Raising a lower bound a few Pauli strings at a time: one C–H σ bond and one Ge–C σ bond of methylgermane with its C–Ge bond stretched to 2.75 Å

Methylgermane (CH₆Ge, SMILES C[GeH3]), with its C–Ge bond stretched from 1.96 to 2.75 Å. Bond lengths in Å: C–H4 1.09. We keep 4 electrons in 4 localized RHF/def2-SVP orbitals, and freeze the other 40. Filled in the mean field: 1 = σ(C–H4), 2 = σ(C–Ge). Empty: 3 = σ*(C–Ge), 4 = σ*(C–H4).

Let a_p and b_p remove an up and a down electron from orbital p, and E_pq = a_p†a_q + b_p†b_q. Then H = Σ h_pq E_pq + ½ Σ (pq|rs) (E_pq E_rs − δ_qr E_ps) is defined by these rounded integrals, with h_pq = h_qp and (pq|rs) = (qp|rs) = (rs|pq). Any others are set to zero. That can drop small repulsion integrals, apart from their mean field, which we add to h. With that and the rounding, this H is only a model of the active space. Energies are in millihartree.
h11 = −2023, h22 = −1470, h33 = −1181, h44 = −1146, h12 = −76, h13 = −37, h14 = −127, h23 = −288, h24 = −37, h34 = −32
(11|11) = 696, (11|22) = 340, (11|33) = 334, (11|44) = 632, (22|22) = 427, (22|33) = 390, (22|44) = 340, (33|33) = 389, (33|44) = 336, (44|44) = 628
(12|12) = 17, (13|13) = 18, (14|14) = 151, (23|23) = 120, (24|24) = 15, (34|34) = 17
(11|23) = 126, (11|24) = 25, (22|12) = 20, (22|13) = 18, (22|14) = 63, (22|23) = 52, (33|12) = 15, (33|13) = 14, (33|14) = 71, (33|23) = 48, (44|23) = 129, (44|24) = 18
(12|13) = 16, (12|14) = 12, (12|34) = 12, (13|34) = 14, (14|23) = 44, (24|34) = 15

Number the spin orbitals so that c_p = a_p and c_(p+4) = b_p. The Jordan–Wigner transformation gives each a qubit, with c_j = Z_1⋯Z_(j−1)(X_j + iY_j)/2, so that its occupation is (1 − Z_j)/2. Then H is the average of this sum and its image under the exchange of up and down, j ↔ j + 4:
−3082 + 462 Z1 + 262.5 Z2 + 4 Z3 − 384.5 Z4 − 51 Y1Y2 − 51 X1X2 + 1.5 Y2Y3 + 1.5 X2X3 − 32 Y3Y4 − 32 X3X4 + 161.5 Z1Z2 + 158 Z1Z3 + 240.5 Z1Z4 + 174 Z1Z5 + 170 Z1Z6 + 167 Z1Z7 + 316 Z1Z8 − 9 Y1Y3 − 9 X1X3 + 135 Z2Z3 + 162.5 Z2Z4 + 106.75 Z2Z6 + 195 Z2Z7 + 170 Z2Z8 + 159.5 Z3Z4 + 97.25 Z3Z7 + 168 Z3Z8 + 157 Z4Z8 − 12 Y1Z2Y3 − 12 X1Z2X3 − 9 Y2Z3Y4 − 9 X2Z3X4 − 55 Z1Y2Y3 − 55 Z1X2X3 − 63 Z1Y6Y7 − 63 Z1X6X7 − 31.5 Y1Z3Y4 − 7.5 Y1Y2Z3 − 10 Y1Y2Z6 − 7.5 Y1Y2Z7 − 28.5 Y1Z2Y4 − 31.5 X1Z3X4 − 7.5 X1X2Z3 − 10 X1X2Z6 − 7.5 X1X2Z7 − 28.5 X1Z2X4 − 26 Y2Y3Z6 − 26 X2X3Z6 − 57 Y2Y3Z4 − 24 Y2Y3Z7 − 64.5 Y2Y3Z8 − 57 X2X3Z4 − 24 X2X3Z7 − 64.5 X2X3Z8 − 6.5 Z1Y2Z3Y4 − 6.5 Z1X2Z3X4 − 12.5 Z1Y6Z7Y8 − 12.5 Z1X6Z7X8 − 22 Y1X2X3Y4 − 16 Y1Y2Y3Y4 + 6 Y1Y2X3X4 + 4.25 Y1Y2Y5Y6 + 8.5 Y1Y2X5X6 + 6 Y1Y2Y7Y8 + 6 Y1Y2X7X8 − 9 Y1Z2Y3Z6 − 7 Y1Z2Y3Z7 + 6 X1X2Y3Y4 − 16 X1X2X3X4 + 4.25 X1X2X5X6 + 6 X1X2Y7Y8 + 6 X1X2X7X8 − 22 X1Y2Y3X4 − 9 X1Z2X3Z6 − 7 X1Z2X3Z7 + 30 Y2Y3Y6Y7 + 60 Y2Y3X6X7 − 9 Y2Z3Y4Z8 + 30 X2X3X6X7 − 9 X2Z3X4Z8 + 4.25 Y3Y4Y7Y8 + 8.5 Y3Y4X7X8 + 4.25 X3X4X7X8 + 8 Y1Z2Y3Y5Y6 + 8 X1Z2X3Y5Y6 + 8 Y1Z2Y3X5X6 + 7 Y1Z2Y3Y7Y8 + 7 Y1Z2Y3X7X8 − 31.5 Y1Z2Z3Y4Z6 − 35.5 Y1Z2Z3Y4Z7 + 8 X1Z2X3X5X6 + 7 X1Z2X3Y7Y8 + 7 X1Z2X3X7X8 − 31.5 X1Z2Z3X4Z6 − 35.5 X1Z2Z3X4Z7 + 7.5 Y2Z3Y4Y7Y8 + 7.5 Y2Z3Y4X7X8 + 7.5 X2Z3X4Y7Y8 + 7.5 X2Z3X4X7X8 + 6 Y1Z2Z3Y4Y5Y6 + 6 X1Z2Z3X4Y5Y6 + 4.5 Y1Z2Y3Y5Z6Y7 + 9 Y1Z2Y3X5Z6X7 + 6 Y1Z2Z3Y4X5X6 + 22 Y1Z2Z3Y4Y6Y7 + 22 Y1Z2Z3Y4X6X7 + 6 X1Z2Z3X4X5X6 + 4.5 X1Z2X3X5Z6X7 + 22 X1Z2Z3X4Y6Y7 + 22 X1Z2Z3X4X6X7 + 3.75 Y2Z3Y4Y6Z7Y8 + 7.5 Y2Z3Y4X6Z7X8 + 3.75 X2Z3X4X6Z7X8 + 37.75 Y1Z2Z3Y4Y5Z6Z7Y8 + 75.5 Y1Z2Z3Y4X5Z6Z7X8 + 37.75 X1Z2Z3X4X5Z6Z7X8

E₀ is the lowest energy of this finite-basis H for N↑ = 2 up and N↓ = 2 down electrons. ⟨H⟩ is linear in the moments, the expectation values of Pauli strings. As H is real, we can take the state to be real. Then strings with an odd number of Y's have moment zero, and so do those that change N↑ by an odd number. We also average the state over the exchange, so that images have the same moment. Minimizing ⟨H⟩ over all values of the moments that meet a chosen set of necessary conditions is a semidefinite program, and gives a lower bound (the moment or sum-of-squares hierarchy, or bootstrap).

The conditions that we impose are:
- Box bounds: every moment is within ±1.
- The square O†O has ⟨O†O⟩ ≥ 0 for every real combination O of the operators in a chosen basis, so that their moment matrix ⟨A†B⟩ is positive semidefinite. The basis can hold 1 and any string that is quadratic in the fermions: a single Z, or X or Y on each of two qubits with Z's between them, times i if it has one Y. The matrix has two blocks: mixed, for those that change N↑ by one, and same-spin, for the others. A moment enters the program when it first appears in H or in a condition, so a larger basis can bring new unknowns. So we test a candidate on the known part of its matrix, leaving out the operators whose products with it are new moments.
- Sum rules: ⟨(2N↑ − 4)P⟩ = ⟨(2N↓ − 4)P⟩ = 0 for every operator P that the basis can hold, where 2N↑ = 4 − Z1 − Z2 − Z3 − Z4 and 2N↓ = 4 − Z5 − Z6 − Z7 − Z8.

This H is small enough to diagonalize, so we do that first. To make a trial state, we take the main kets of the exact lowest state, and optimize and round their amplitudes. This trial state, which we don't normalize, gives an upper bound. Its kets give the qubits in order, with Z = 1 on 0 and Z = −1 on 1.
ψ = 200|11001100⟩ − 43|10101010⟩ − 17|01010101⟩ + 5|01011010⟩ + 5|10100101⟩ + 4|00111100⟩ + 4|11000011⟩ + 4|00110011⟩ − 2|01101010⟩ − 2|10100110⟩ − 2|01100110⟩ − |10011001⟩
Its energy is U ≈ −4580.465, and its correlation energy, counted from its first ket, is 43. By the gap we mean U minus the lower bound, and by a gain or loss a rise or fall of the lower bound. We also use E₀ to judge our progress and decide when to stop.

We start with these operators in the basis:
Block same-spin: 1, Z1, Z2, Z3, Z4, Z5, Z6, Z7, Z8
The bound is then −5855.

At each step we look for single operators or small groups that would rule out the current minimizer, and shortlist them, mainly by cheap estimates that use ψ. We try each candidate by solving again, and keep the one that raises the bound most per operator. Those that we show or work through are picked afterwards: the winner, and a sample that favours large gains and violations. Choices are made before rounding, and ties or very near ties are broken arbitrarily. Gains, losses and computed bounds follow from the rounded gaps, so a very small gain or loss shows as zero. Moments, matrix entries, weights and other diagnostics are each rounded from unrounded values, so they can disagree in the last digits, or show as zero when small. Numbers are computed in floating point unless they are called proved. Proved bounds are rounded outwards, and the windows between them come from the printed numbers, as do percentages. By the minimizer we mean the optimal moments, taken near their analytic centre if they aren't unique.

In tables, O combines the new operators, and perhaps some already in the basis, so that its square has a negative average at the minimizer.

Steps 1 to 19, showing only what we keep:
step | gap | add | O | ⟨O†O⟩ | in ψ | gain
1 | 1275 | Y1Y2 | Y1Y2 + Z4 − 1 | −3.0 | 1.0 | 121
2 | 1154 | Y2Y3 | Y2Y3 − Z8 + 0.6 Z7 + 0.6 | −3.4 | 1.1 | 82
3 | 1072 | X6X7 | Z1 − X6X7 + Z8 | −3.0 | 1.0 | 83
4 | 989 | X5Z6Z7X8 | Z2 − X5Z6Z7X8 − 0.6 Z1 + 0.6 Z3 | −3.4 | 1.1 | 108
5 | 881 | Y1Z2Z3Y4 | Y1Z2Z3Y4 + 0.9 Y2Y3 + 0.8 X6X7 + 0.6 X5Z6Z7X8 | −3.5 | 1.9 | 125
6 | 756 | iX3Y4 | Z3 + iX3Y4 − Z4 | −3.0 | 1.2 | 94
7 | 662 | iY1Z2Z3X4 | iY1Z2Z3X4 − 0.9 Y1Z2Z3Y4 − 0.8 iX3Y4 | −1.3 | 0.68 | 63
8 | 599 | X1Z2Z3X4 | X1Z2Z3X4 + Y2Y3 + X6X7 | −2.8 | 2.1 | 88
9 | 511 | Y5Z6Z7Y8 | Y2Y3 + Y5Z6Z7Y8 + X6X7 | −2.9 | 2.1 | 63
10 | 448 | X1X2 | X1X2 − Z6 − 0.6 Z3 − 0.6 Z7 | −3.3 | 1.0 | 57
11 | 391 | iX2Y3 | iY1Z2Z3X4 + iX2Y3 − 0.7 X1Z2Z3X4 + 0.7 Y2Y3 | −2.0 | 0.25 | 45
12 | 346 | X2X3 | X2X3 − 0.7 X1X2 + 0.7 X6X7 + 0.5 iX2Y3 | −1.8 | 0.75 | 42
13 | 304 | Y5Z6Y7 | Z1 + Z4 + Y5Z6Y7 | −2.9 | 1.0 | 28
14 | 275.8 | X5Z6X7 | Z1 + Z4 + X5Z6X7 | −2.9 | 1.0 | 27.5
15 | 248.3 | X3X4 | X3X4 + 0.7 iX3Y4 + 0.7 Y5Z6Y7 | −0.77 | 0.60 | 25.2
16 | 223.1 | Y6Z7Y8 | Z1 + Z4 − Y6Z7Y8 | −2.9 | 1.0 | 30.8
17 | 192.3 | X6Z7X8 | Z1 + Z4 − X6Z7X8 | −3.0 | 1.0 | 27.9
18 | 164.4 | Y3Y4, Y7Y8 | Y7Y8 + 0.9 Y3Y4 + 0.9 X3X4 | −2.2 | 1.2 | 45.9
19 | 118.5 | Y6Y7 | Y2Y3 + 0.8 Y6Y7 + 0.6 iX2Y3 | −0.62 | 0.26 | 17.5

The dual solution is a certificate: it writes ⟨H⟩ as the bound plus nonnegative terms, such as weighted squares. A term's slack is its value in ψ, so the slacks add up to the gap and show where the bound, or ψ, falls short. In a tight certificate, an operator's square can therefore have a large weight only if the operator nearly annihilates ψ. A certificate's split into squares isn't unique, so squares that we quote in different places can come from different splits.

Step 20. The gap is 101.0. We try 29 candidates, and show 12.
Terms with most slack, taking at most one from each block: the square of X3X4 + 0.95 Y3Y4 + 0.82 Y1Y2 + 0.82 X1X2 + … with weight 11 has 13; 9.0(1 + ⟨Y1Z2Y3X5Z6X7⟩) has 9.
(a) The minimizer has ⟨Y1Y2Y5Y6⟩ = −1 (0.01 in ψ; coefficient 4.25 in ⟨H⟩, counting every term with this moment), ⟨Y1Y2X5X6⟩ = −1 (0.01 in ψ; coefficient 8.5 in ⟨H⟩), ⟨Y1Y2X7X8⟩ = −1 (0.00 in ψ; coefficient 6 in ⟨H⟩), ⟨Z1Z2⟩ = 0.70, ⟨Y1Y2X3X4⟩ = −0.07 and ⟨X1X2X3X4⟩ = 0.05. For O = Y1Y2 + 0.8 Y5Y6 + 0.7 X5X6 + 0.5 X7X8,
⟨O†O⟩ = 2.38 + 1.6⟨Y1Y2Y5Y6⟩ + 1.4⟨Y1Y2X5X6⟩ + ⟨Y1Y2X7X8⟩ − 1.12⟨Z1Z2⟩ + 0.8⟨Y1Y2X3X4⟩ + 0.7⟨X1X2X3X4⟩ = 2.38 (diagonal) − 4.81 (cross terms) = −2.43, against 1.4 in ψ.
Adding Y5Y6, X5X6 and X7X8 would constrain ⟨Y1Y2X5X6⟩, ⟨Y1Y2X7X8⟩, ⟨X1X2X7X8⟩, ⟨Y1Y2Y5Y6⟩ and 2 more, whose box-bound terms have slack 9 + 6 + 6 + 4 + 9 = 34. They gain 35.5, and separately they gain 15.1, 15.1 and 17.0.
(b) The minimizer has ⟨X1X2X7X8⟩ = −1 (0.00 in ψ; coefficient 6 in ⟨H⟩). For O = X7X8 + 0.9 Y1Y2 + 0.9 X1X2,
⟨O†O⟩ = 2.62 + 1.8⟨Y1Y2X7X8⟩ + 1.8⟨X1X2X7X8⟩ − 1.62⟨Z1Z2⟩ = 2.62 − 1.80 − 1.80 − 1.13 = −2.11, against 1.2 in ψ.
Adding X7X8 would constrain ⟨Y1Y2X7X8⟩, ⟨X1X2X7X8⟩ and ⟨X3X4X7X8⟩, whose box-bound terms have slack 6 + 6 + 4 = 16. It gains 17.0.
Gains from other candidates: Y1Z2Y3 → 9.2; iX1Y2 → 1.2; X1Z2X3 → 8.8; Y2Z3Y4 → 7.2; iY3X4 → 8.6; Y5Y6 → 15.1; Y5Y6 and X5X6 → 30.5; X5X6 → 15.1; iX7Y8 → 0.8; iY1Z2Z3Z4Z5X6, X1Z2Z3Z4Z5X6 and iX2Z3Z4Y5 → 6.1.
We keep X7X8.

Step 21. The gap is 84.0. We try 30 candidates.
The off-diagonal moments that lower the minimizer's energy most, relative to ψ, are ⟨Y2Y3X6X7⟩ = −0.56 (−0.41 in ψ; coefficient 60 in ⟨H⟩), ⟨Y1Z2Y3X5Z6X7⟩ = −1 (−0.02 in ψ; coefficient 9 in ⟨H⟩) and ⟨Y1Y2X5X6⟩ = −1 (0.01 in ψ; coefficient 8.5 in ⟨H⟩).
As a check, we then solve for each operator not yet in block same-spin, with these gains: iY1X2 → 1.6; iY1Z2X3 → 0.6; Y1Z2Y3 → 9.1; iX1Y2 → 1.3; X1Z2X3 → 9.0; iX1Z2Y3 → 0.8; iX1Z2Z3Y4 → 1.4; iY2X3 → 0.9; iY2Z3X4 → 0.4; Y2Z3Y4 → 7.2; X2Z3X4 → 7.1; iX2Z3Y4 → 0.3; iY3X4 → 8.5; iY5X6 → 0.2; Y5Y6 → 9.2; iY5Z6X7 → 9.3; iY5Z6Z7X8 → 1.7; X5X6 → 8.8; iX5Y6 → 0.1; iX5Z6Y7 → 9.0; iX5Z6Z7Y8 → 2.5; iY6X7 → 0.5; iY6Z7X8 → 9.1; iX6Y7 → 0.5; iX6Z7Y8 → 7.7; iY7X8 → 1.0; iX7Y8 → 0.1.
The best of these is also the best of our candidates. We keep iY5Z6X7. To see why iY5Z6X7 and X5Z6X7 go together, note that iY5Z6X7|11001100⟩ = X5Z6X7|11001100⟩. So this ket of ψ is annihilated by iY5Z6X7 − X5Z6X7. Its square averages to 0.034 in ψ, against 1.0 for iY5Z6X7 alone. The new certificate has iY5Z6X7 in the square of iY5Z6X7 − 0.55 Y5Z6Y7 − 0.55 X5Z6X7 + 0.49 Z2 + …, with weight 17.

Step 22. The gap is 74.7. We try 30 candidates, and show 9.
Terms with most slack: the square of Z2 + 0.95 Y3Y4 + 0.91 Z3 + 0.88 Z6 + … with weight 10 has 9; 9.0(1 + ⟨Y1Z2Y3X5Z6X7⟩) has 9; 8.5(1 + ⟨Y1Y2X5X6⟩) has 9.
The minimizer has ⟨Y1Z2Y3X5Z6X7⟩ = −1 (−0.02 in ψ; coefficient 9 in ⟨H⟩) and ⟨Z1⟩ = −0.97. For O = X5Z6X7 + 0.7 Y1Z2Y3 − 0.7 iY5Z6X7,
⟨O†O⟩ = 1.98 + 1.4⟨Y1Z2Y3X5Z6X7⟩ + 1.4⟨Z1⟩ = 1.98 − 1.40 − 1.36 = −0.78, against 0.58 in ψ.
Adding Y1Z2Y3 would bring in the new moments ⟨Y1Z2Y3Y6Z7Y8⟩ and ⟨Y1Z2Y3X6Z7X8⟩, and constrain ⟨Y1Z2Y3X5Z6X7⟩ and ⟨Y1Z2Y3Y5Z6Y7⟩, whose box-bound terms have slack 9 + 4 = 13. It gains 12.5.
Other candidates:
add | O | ⟨O†O⟩ | in ψ | gain
X1Z2X3 | X5Z6X7 + 0.7 X1Z2X3 − 0.7 iY5Z6X7 | −0.77 | 0.58 | 11.0
Y5Y6 | Y5Y6 + 0.9 Y1Y2 + 0.9 X1X2 | −2.1 | 1.2 | 9.6
X5X6 | X5X6 + 0.9 Y1Y2 + 0.9 X1X2 | −2.1 | 1.2 | 9.0
iX5Z6Z7Y8 | Y5Z6Z7Y8 + 0.9 iX5Z6Z7Y8 + 0.5 Y1Y2 + 0.4 X1X2 + 0.2 X1Z2Z3X4 | −0.13 | 0.065 | 3.3
iY6X7 | X6X7 − 0.8 iY6X7 − 0.7 iY5Z6X7 + 0.7 X5Z6X7 + 0.5 X2X3 | −0.10 | 0.045 | 1.9
iX6Z7Y8 | X6Z7X8 + 0.8 iX6Z7Y8 + 0.7 Y3Y4 + 0.6 X3X4 | −0.54 | 0.16 | 10.2
iY7X8 | iY7X8 − 0.6 Y7Y8 + 0.5 X7X8 − 0.2 Y1Y2 + 0.2 X1X2 | −0.046 | 0.21 | 0.9
iX1Z2Z3Z4Z5Y6, iY2Z3Z4X5, Y2Z3Z4Y5 | iY2Z3Z4X5 + 0.7 iX1Z2Z3Z4Z5Y6 + 0.7 Y2Z3Z4Y5 | −0.77 | 0.61 | 6.3
We keep Y1Z2Y3.

Step 23. The gap is 62.2. We try 30 candidates, and show 13.
(a) The minimizer has ⟨Y1Y2X5X6⟩ = −1 (0.01 in ψ; coefficient 8.5 in ⟨H⟩) and ⟨Z1⟩ = −0.96. For O = Y1Z2Z3Z4Y5 + 0.7 iX1Z2Z3Z4Y5 − 0.7 X2Z3Z4Z5X6,
⟨O†O⟩ = 1.98 + 1.4⟨Z1⟩ + 1.4⟨Y1Y2X5X6⟩ = 1.98 − 1.34 − 1.40 = −0.76, against 0.61 in ψ.
Adding Y1Z2Z3Z4Y5, iX1Z2Z3Z4Y5 and X2Z3Z4Z5X6 would constrain ⟨Y1Y2X5X6⟩, whose box-bound term has slack 9. They gain 6.2.
(b) The minimizer has ⟨X2Z3X4Y7Y8⟩ = −0.47 (0.00 in ψ; coefficient 7.5 in ⟨H⟩), ⟨Z4⟩ = 0.97, ⟨Z3Z4⟩ = 0.73 and ⟨X2Z3X4X7X8⟩ = −0.16. For O = X6Z7X8 + 0.8 iX6Z7Y8 + 0.7 Y3Y4 + 0.6 X3X4,
⟨O†O⟩ = 2.49 − 1.6⟨Z4⟩ + 1.4⟨X2Z3X4Y7Y8⟩ + 1.2⟨X2Z3X4X7X8⟩ − 0.84⟨Z3Z4⟩ = 2.49 − 1.55 − 0.66 − 0.19 − 0.61 = −0.52, against 0.16 in ψ.
Adding iX6Z7Y8 would bring in the new moments ⟨Y1Z2Z3X4X6Z7Y8⟩, ⟨X2Z3Y4X6Y7⟩ and ⟨X2Z3Y4X7Y8⟩. It gains 10.1.
Gains from other candidates: iX1Z2Y3 → 2.2; Y2Z3Y4 → 8.4; Y2Z3Y4, X2Z3X4 and iX2Z3Y4 → 24.6; X2Z3X4 → 9.0; iY3X4 → 4.8; Y5Y6 → 9.3; Y5Y6 and X5X6 → 18.4; iY5Z6Z7X8 → 4.0; X5X6 → 8.7; iX5Z6Y7 → 2.8; iY6Z7X8 → 8.8.
We keep iX6Z7Y8. Note that iX6Z7Y8|11001100⟩ = −X6Z7X8|11001100⟩. So this ket of ψ is annihilated by iX6Z7Y8 + X6Z7X8. Its square averages to 0.033 in ψ, against 1.0 for iX6Z7Y8 alone. The new certificate has iX6Z7Y8 in the square of Z6 + 0.9 Z7 + 0.87 iX6Z7Y8 + 0.51 Y5Z6Z7Y8 + 0.47 X6Z7X8 + …, with weight 25, and its cross terms with iX6Z7Y8 supply −22 of the coefficient −51 of ⟨Y1Y2⟩ in ⟨H⟩.

Step 24. The gap is 52.1. We try 29 candidates, and show 8.
(a) The minimizer has ⟨Y1Z2Z3Y4X5X6⟩ = −0.19 (0.00 in ψ; coefficient 6 in ⟨H⟩), ⟨Y1Z2Z3Y4Y5Y6⟩ = −0.08 (0.00 in ψ; coefficient 6 in ⟨H⟩), ⟨Z1⟩ = −0.968 and ⟨Z1Z2⟩ = 0.80. For O = Y5Z6Z7Y8 + 0.9 iX5Z6Z7Y8 + 0.6 X1X2 + 0.5 Y1Y2,
⟨O†O⟩ = 2.42 + 1.8⟨Z1⟩ + 1.2⟨Y1Z2Z3Y4X5X6⟩ + ⟨Y1Z2Z3Y4Y5Y6⟩ − 0.6⟨Z1Z2⟩ = 2.420 − 1.742 − 0.228 − 0.080 − 0.480 = −0.110, against 0.11 in ψ.
Adding iX5Z6Z7Y8 would bring in the new moments ⟨X1Z2Z3Y4Y5Z6Z7X8⟩, ⟨X1Z2Z3Y4X6Y7⟩ and ⟨X1Z2Z3Y4X7Y8⟩. It gains 2.8.
(b) The minimizer has ⟨Y2Z3Y4X6Z7X8⟩ = −1 (−0.01 in ψ; coefficient 7.5 in ⟨H⟩) and ⟨Z4⟩ = 0.98. For O = X6Z7X8 + 0.7 Y2Z3Y4 + 0.7 iX6Z7Y8,
⟨O†O⟩ = 1.98 + 1.4⟨Y2Z3Y4X6Z7X8⟩ − 1.4⟨Z4⟩ = 1.98 − 1.40 − 1.37 = −0.79, against 0.59 in ψ.
Adding Y2Z3Y4 would bring in the new moment ⟨X1Z2X3Y6Z7Y8⟩, and constrain ⟨Y2Z3Y4X6Z7X8⟩ and ⟨Y2Z3Y4Y6Z7Y8⟩, whose box-bound terms have slack 7 + 4 = 11. It gains 10.1.
Gains from other candidates: iY1X2 → 0.3; Y5Y6 → 8.6; Y5Y6 and X5X6 → 18.1; X5X6 → 8.7; iY1Z2Z3Z4X5, Y1Z2Z3Z4Y5 and X2Z3Z4Z5X6 → 6.3; Y1Z2Z3Z4Z5Y6, iX1Z2Z3Z4Z5Y6 and iY2Z3Z4X5 → 6.3.
We keep Y2Z3Y4.

Step 25. The gap is 42.0. We try 28 candidates, and show 11.
Terms with most slack: 8.5(1 + ⟨Y1Y2X5X6⟩) has 9; the square of iY5Z6X7 + 0.93 iY1Z2Z3X4 − 0.79 Y1Y2 + 1.24 + … with weight 10 has 5; 4.5(1 + ⟨X1Z2X3X5Z6X7⟩) has 4.4.
(a) The minimizer has ⟨Y1Y2Y5Y6⟩ = −1 (0.01 in ψ; coefficient 4.25 in ⟨H⟩), ⟨Y1Y2X5X6⟩ = −1 (0.01 in ψ; coefficient 8.5 in ⟨H⟩) and ⟨Z1Z2⟩ = 0.82. For O = Y5Y6 + 0.9 Y1Y2 + 0.9 X1X2,
⟨O†O⟩ = 2.62 + 1.8⟨Y1Y2Y5Y6⟩ + 1.8⟨Y1Y2X5X6⟩ − 1.62⟨Z1Z2⟩ = 2.62 − 1.80 − 1.80 − 1.33 = −2.31, against 1.2 in ψ.
Adding Y5Y6 would constrain ⟨Y1Y2X5X6⟩ and ⟨Y1Y2Y5Y6⟩, whose box-bound terms have slack 8.5 + 4.3 = 12.8. It gains 8.5.
(b) The minimizer has ⟨X1X2X5X6⟩ = −1 (0.01 in ψ; coefficient 4.25 in ⟨H⟩). For O = Y1Y2 + X1X2 + Y5Y6 + X5X6,
⟨O†O⟩ = 4 − 4⟨Z1Z2⟩ + 2⟨Y1Y2Y5Y6⟩ + 4⟨Y1Y2X5X6⟩ + 2⟨X1X2X5X6⟩ = 4.00 − 3.28 − 2.00 − 4.00 − 2.00 = −7.28, against 0.46 in ψ.
Adding Y5Y6 and X5X6 would constrain ⟨Y1Y2X5X6⟩, ⟨Y1Y2Y5Y6⟩ and ⟨X1X2X5X6⟩, whose box-bound terms have slack 8.5 + 4.3 + 4.3 = 17.1. They gain 18.0, and separately they gain 8.5 and 8.7.
Gains from other candidates: X1Z2X3 → 4.3; iX1Z2Y3 → 1.7; X2Z3X4 → 4.2; X5X6 → 8.7; iX5Z6Y7 → 1.3; iX5Z6Z7Y8 → 3.1; iX6Y7 → 1.3; iY7X8 → 1.0; Y1Z2Z3Z4Z5Y6, iX1Z2Z3Z4Z5Y6 and iY2Z3Z4X5 → 6.2.
We keep Y5Y6 and X5X6. Note that Y5Y6|11001100⟩ = −X5X6|11001100⟩. So this ket of ψ is annihilated by Y5Y6 + X5X6. Its square averages to 0.21 in ψ, against 1.0 for Y5Y6 alone.

Step 26. The gap is 23.99. We try 27 candidates, and show 9.
Terms with most slack: 4.5(1 + ⟨X1Z2X3X5Z6X7⟩) has 4.4; the square of iY5Z6X7 − 0.76 iX2Y3 − 0.71 Y2Y3 + 0.7 + … with weight 16 has 4.3.
(a) The minimizer has ⟨X1Z2X3X5Z6X7⟩ = −1 (−0.02 in ψ; coefficient 4.5 in ⟨H⟩) and ⟨Z1⟩ = −0.96. For O = Y3Z4Y5 − 0.7 X1Z2Z3Z4Z5Z6X7 + 0.7 iY3Z4X5,
⟨O†O⟩ = 1.98 + 1.4⟨X1Z2X3X5Z6X7⟩ + 1.4⟨Z1⟩ = 1.98 − 1.40 − 1.34 = −0.76, against 0.58 in ψ.
Adding X1Z2Z3Z4Z5Z6X7, iY3Z4X5 and Y3Z4Y5 gains 3.30.
(b) For O = X5Z6X7 + 0.7 X1Z2X3 − 0.7 iY5Z6X7,
⟨O†O⟩ = 1.98 + 1.4⟨X1Z2X3X5Z6X7⟩ + 1.4⟨Z1⟩ = 1.98 − 1.40 − 1.34 = −0.76, against 0.58 in ψ.
Adding X1Z2X3 would bring in the new moment ⟨X1Z2X3X6Z7X8⟩. It gains 4.61.
Gains from other candidates: iY1Z2X3 → 2.20; X2Z3X4 → 4.55; iY5Z6Z7X8 → 1.61; iX5Z6Y7 → 1.35; iY6Z7X8 → 1.44; iX6Y7 → 2.12; iY1Z2Z3Z4Z5Z6X7, X1Z2Z3Z4Z5Z6X7 and Y3Z4Y5 → 3.30.
We keep X1Z2X3.

If a square averages to −v at the minimizer, forcing it up to zero should raise the bound by about kv²/2, where k is its stiffness. A new operator often gains more than that, since it allows other squares too. One extra solve gives the stiffness of every square: 1/k = gᵀ(∇²Φ)⁻¹g, where g is the gradient of that average with respect to the independent moments, and Φ = −μ Σ log det is the interior-point solver's barrier, summed over the blocks and scalar inequalities, at the central path's point with μ = gap/200. These estimates can be a poor guide, so we leave them out at steps where box bounds account for much of the gap, and out of a step's table, or its set of worked examples, if that has an estimate far above the gap.

Step 27. The gap is 19.38. We try 25 candidates, and show 6.
Off the diagonal, the energy is lowered most by ⟨Y2Y3X6X7⟩ = −0.52 (−0.41 in ψ; coefficient 60 in ⟨H⟩), ⟨X2X3X6X7⟩ = −0.54 (−0.41 in ψ; coefficient 30 in ⟨H⟩), ⟨X2Z3X4X6Z7X8⟩ = −1 (−0.01 in ψ; coefficient 3.75 in ⟨H⟩) and ⟨Y2Y3Y6Y7⟩ = −0.53 (−0.41 in ψ; coefficient 30 in ⟨H⟩).
add | lowest eigenvector of the enlarged matrix | eigenvalue −v | eigenvector's square in ψ | k | kv²/2 | gain
iX1Y2 | 0.6 Y1Y2 + 0.5 iX1Y2 − 0.3 Z2 + 0.3 Z1 + … | −0.064 | 0.088 | 26 | 0.05 | 0.36
iY2Z3X4 | 0.6 Y2Z3Y4 − 0.5 iY2Z3X4 + 0.3 X5Z6Z7X8 − 0.2 Y5Z6Z7Y8 + … | −0.077 | 0.041 | 380 | 1.1 | 1.34
X2Z3X4 | 0.7 X6Z7X8 + 0.6 X2Z3X4 + 0.3 iX6Z7Y8 − 0.3 Y2Z3Y4 + … | −0.51 | 0.17 | 96 | 12 | 3.79
iY3X4 | 0.6 Y3Y4 − 0.5 iY3X4 + 0.3 Y6Z7Y8 − 0.2 X6Z7X8 + … | −0.070 | 0.057 | 140 | 0.34 | 0.64
iY6Z7X8 | 0.6 Y6Z7Y8 − 0.5 iY6Z7X8 + 0.3 Y3Y4 + 0.3 X1Z2Z3X4 + … | −0.073 | 0.043 | 300 | 0.80 | 1.14
X2Z3Z4Z5Z6Z7X8, iX2Z3Z4Z5Z6Z7Y8, Y4Z5Y6 | 0.7 X2Z3Z4Z5Z6Z7X8 − 0.5 Y4Z5Y6 + 0.5 iX2Z3Z4Z5Z6Z7Y8 | −0.40 | 0.31 | 290 | 23 | 2.90
We keep X2Z3X4.

Step 28. The gap is 15.59. We try 24 candidates.
Terms with most slack: the square of iY5Z6X7 − 0.68 X5Z6X7 − 0.5 X6X7 − 0.37 Y2Y3 + … with weight 25 has 4.5.
As a check, we then solve for each operator not yet in block same-spin, with these gains: iY1X2 → 0.17; iY1Z2X3 → 0.79; iX1Y2 → 0.17; iX1Z2Y3 → 1.69; iX1Z2Z3Y4 → 1.05; iY2X3 → 0.60; iY2Z3X4 → 1.18; iX2Z3Y4 → 0.22; iY3X4 → 0.40; iY5X6 → 0.19; iY5Z6Z7X8 → 0.16; iX5Y6 → 0.16; iX5Z6Y7 → 1.03; iX5Z6Z7Y8 → 1.05; iY6X7 → 0.92; iY6Z7X8 → 1.04; iX6Y7 → 0.79; iY7X8 → 0.33; iX7Y8 → 0.02.
The best of these is also the best of our candidates. We keep iX1Z2Y3. Note that iX1Z2Y3|11001100⟩ = −Y1Z2Y3|11001100⟩. So this ket of ψ is annihilated by iX1Z2Y3 + Y1Z2Y3. Its square averages to 0.034 in ψ, against 1.0 for iX1Z2Y3 alone. The new certificate has iX1Z2Y3 in the square of iX1Z2Y3 + 0.92 Y1Z2Y3 + 0.9 Y1Z2Z3Y4 + 0.35 Y2Y3 + …, with weight 23, and its cross terms with iX1Z2Y3 supply −16 of the coefficient −51 of ⟨X1X2⟩ in ⟨H⟩.

Step 29. The gap is 13.90. We try 24 candidates, and show 11.
(a) The minimizer has ⟨Y2Z3Y4Y6Z7Y8⟩ = −0.295 (−0.01 in ψ; coefficient 3.75 in ⟨H⟩), ⟨Z4⟩ = 0.974, ⟨Z2Z4⟩ = −0.87 and ⟨Y2Z3Y4X6Z7X8⟩ = −0.16. For O = Y6Z7Y8 − 0.9 iY6Z7X8 + 0.5 Y2Z3Y4 − 0.3 X2Z3X4,
⟨O†O⟩ = 2.15 − 1.8⟨Z4⟩ + ⟨Y2Z3Y4Y6Z7Y8⟩ − 0.6⟨Y2Z3Y4X6Z7X8⟩ + 0.3⟨Z2Z4⟩ = 2.150 − 1.753 − 0.295 + 0.096 − 0.261 = −0.063, against 0.11 in ψ.
Adding iY6Z7X8 would bring in 5 new moments, and give the enlarged matrix the lowest eigenvalue −0.071, whose eigenvector's square has stiffness 100, which suggests a gain of 0.25. It gains 0.83.
(b) The minimizer has ⟨X1X2X5X6⟩ = −1.00 (0.01 in ψ; coefficient 4.25 in ⟨H⟩) and ⟨Z1⟩ = −0.97. For O = X1X2 − 0.7 iY1X2 + 0.7 X5X6,
⟨O†O⟩ = 1.98 + 1.4⟨Z1⟩ + 1.4⟨X1X2X5X6⟩ = 1.98 − 1.36 − 1.40 = −0.78, against 0.61 in ψ.
Adding iY1X2 would bring in the new moments ⟨Y1Z2X3Y5X6⟩ and ⟨Y1X2X6Z7Y8⟩, and give eigenvalue −0.59 and stiffness 0.33, so we expect 0.06. It gains 0.10.
Gains from other candidates: iY1Z2X3 → 0.23; iX1Y2 → 0.08; iY2X3 → 0.12; iY2Z3X4 → 0.79; iY3X4 → 0.26; iY5X6 → 0.07; iX5Z6Z7Y8 → 0.41; iY1Z2Z3Z4Z5X6, X1Z2Z3Z4Z5X6 and Y2Z3Z4Y5 → 0.00; X1Z2Z3Z4X5, iX1Z2Z3Z4Y5 and iY2Z3Z4Z5X6 → 0.00.
We keep iY6Z7X8. Note that iY6Z7X8|11001100⟩ = Y6Z7Y8|11001100⟩. So this ket of ψ is annihilated by iY6Z7X8 − Y6Z7Y8. Its square averages to 0.033 in ψ, against 1.0 for iY6Z7X8 alone. The new certificate has iY6Z7X8 in the square of iY6Z7X8 − 0.94 Y6Z7Y8 − 0.71 Z6 + 0.55 Y6Y7 + …, with weight 11, and its cross terms with iY6Z7X8 supply −12 of the coefficient −32 of ⟨X3X4⟩ in ⟨H⟩.

Step 30. The gap is 13.07. We try 41 candidates, and show 5.
Off the diagonal, the energy is lowered most by ⟨Y2Y3X6X7⟩ = −0.50 (−0.41 in ψ; coefficient 60 in ⟨H⟩), ⟨X1X2X5X6⟩ = −1.00 (0.01 in ψ; coefficient 4.25 in ⟨H⟩), ⟨Y1Y2Y5Y6⟩ = −0.98 (0.01 in ψ; coefficient 4.25 in ⟨H⟩) and ⟨Y1Z2Z3Y4X5Z6Z7X8⟩ = −0.22 (−0.17 in ψ; coefficient 75.5 in ⟨H⟩).
Gains from some candidates: iY1X2 → 0.08; iY2X3 → 0.32; iY5X6 → 0.07; iY1Z2Z3Z4Z5X6, X2Z3Z4X5 and iX2Z3Z4Y5 → 0.00; X1Z2Z3Z4X5, iX1Z2Z3Z4Y5 and iY2Z3Z4Z5X6 → 0.00.
A larger group can help where its members can't. So when progress is slow, we may also add many of a block's operators at once, and repeatedly drop those that the certificate needs least. Of the groups along the way that are small enough for one step (never over 14) and keep over 15% of the gain that the pruning starts with, we take the one that gains most per operator. Blocks that lack fewer than four operators are left out. A dash means that the operators added gain too little to be worth pruning, or that pruning left no such group. In block mixed the pruning starts from only 40 of the missing operators.
block | missing operators | gain from all | group left by pruning | its gain | per operator
same-spin | 17 | 1.76 | iY1X2, iX1Y2 | 0.89 | 0.45
mixed | 64 | 10.47 | iY1Z2Z3Z4X5, Y1Z2Z3Z4Y5, iX1Z2Z3Z4Y5, iY2Z3Z4Z5X6, X2Z3Z4Z5X6, iX2Z3Z4Z5Y6, Y3Z4Z5Z6Y7 | 5.48 | 0.78
We keep iY1Z2Z3Z4X5, Y1Z2Z3Z4Y5, iX1Z2Z3Z4Y5, iY2Z3Z4Z5X6, X2Z3Z4Z5X6, iX2Z3Z4Z5Y6 and Y3Z4Z5Z6Y7.

Steps 31 to 35, showing only what we keep:
step | gap | add | O | ⟨O†O⟩ | in ψ | gain
31 | 7.59 | X4Z5Z6Z7X8 | Y1Z2Z3Z4Y5 + 0.5 iY1Z2Z3Z4X5 + 0.5 iX1Z2Z3Z4Y5 − 0.2 X4Z5Z6Z7X8 | −0.028 | 0.0045 | 1.18
32 | 6.41 | iY4Z5Z6Z7X8 | iY4Z5Z6Z7X8 − 0.9 X2Z3Z4Z5X6 + 0.9 iX2Z3Z4Z5Y6 + 0.9 X4Z5Z6Z7X8 + 0.5 Y3Z4Z5Z6Y7 | −0.34 | 0.063 | 0.97
33 | 5.44 | iY2X3 | iY1Z2Z3X4 − Y1Z2Z3Y4 + iX2Y3 + 0.9 iY2X3 − 0.2 Y5Z6Z7Y8 | −0.068 | 0.0062 | 0.33
34 | 5.11 | iY2Z3X4 | Y2Z3Y4 + Y6Z7Y8 − 0.9 iY2Z3X4 − 0.9 iY6Z7X8 | −0.056 | 0.075 | 0.25
35 | 4.86 | iY5Z6Z7X8 | Y1Z2Z3Y4 + Y5Z6Z7Y8 − 0.8 iY1Z2Z3X4 − 0.8 iY5Z6Z7X8 + 0.13 Y2Y3 + 0.13 Y6Y7 | −0.010 | 0.0051 | 0.31

With 43 operators added, the bound is −4585.02 and the gap is 4.55. We stop here to keep the program small.

Gains from completing one block: same-spin → 0.64; mixed → 2.93.
Putting every allowed operator into the basis would leave a gap of 1.030.

The sum-of-squares certificate for the conditions that we chose, rounded to rational numbers and verified in exact arithmetic, proves E₀ ≥ −4585.02. These are some of its main squares:
weight | operator | slack
183 | iY1Z2Z3X4 − 0.61 Y1Z2Z3Y4 − 0.45 X1Z2Z3X4 − 0.2 Y5Z6Z7Y8 + … | 0.31
71 | iY5Z6Z7X8 − 0.65 Y5Z6Z7Y8 − 0.37 X5Z6Z7X8 − 0.16 X1Z2Z3X4 + … | 0.11
60 | Z2 + 0.95 Z3 + 0.68 Z7 + 0.65 Z6 + … | 0.36
57 | Y1Z2Z3Z4Y5 + 0.7 iY1Z2Z3Z4X5 + 0.51 iY4Z5Z6Z7X8 + 0.37 iX1Z2Z3Z4Y5 + … | 0.34
37 | iY4Z5Z6Z7X8 + 0.98 X4Z5Z6Z7X8 + 0.41 iY1Z2Z3Z4X5 − 0.22 iX1Z2Z3Z4Y5 + … | 0.24
37 | iX2Y3 + 0.86 Y2Y3 + 0.43 Y1Z2Y3 + 0.4 iX1Z2Y3 + … | 0.43

With the trial state, we have proved −4585.02 ≤ E₀ ≤ −4580.46, a window of 4.56, or 11% of ψ's correlation energy. Our earlier diagonalization gave E₀ ≈ −4580.64, so the lower bound is off by 4.38 and the upper by 0.18.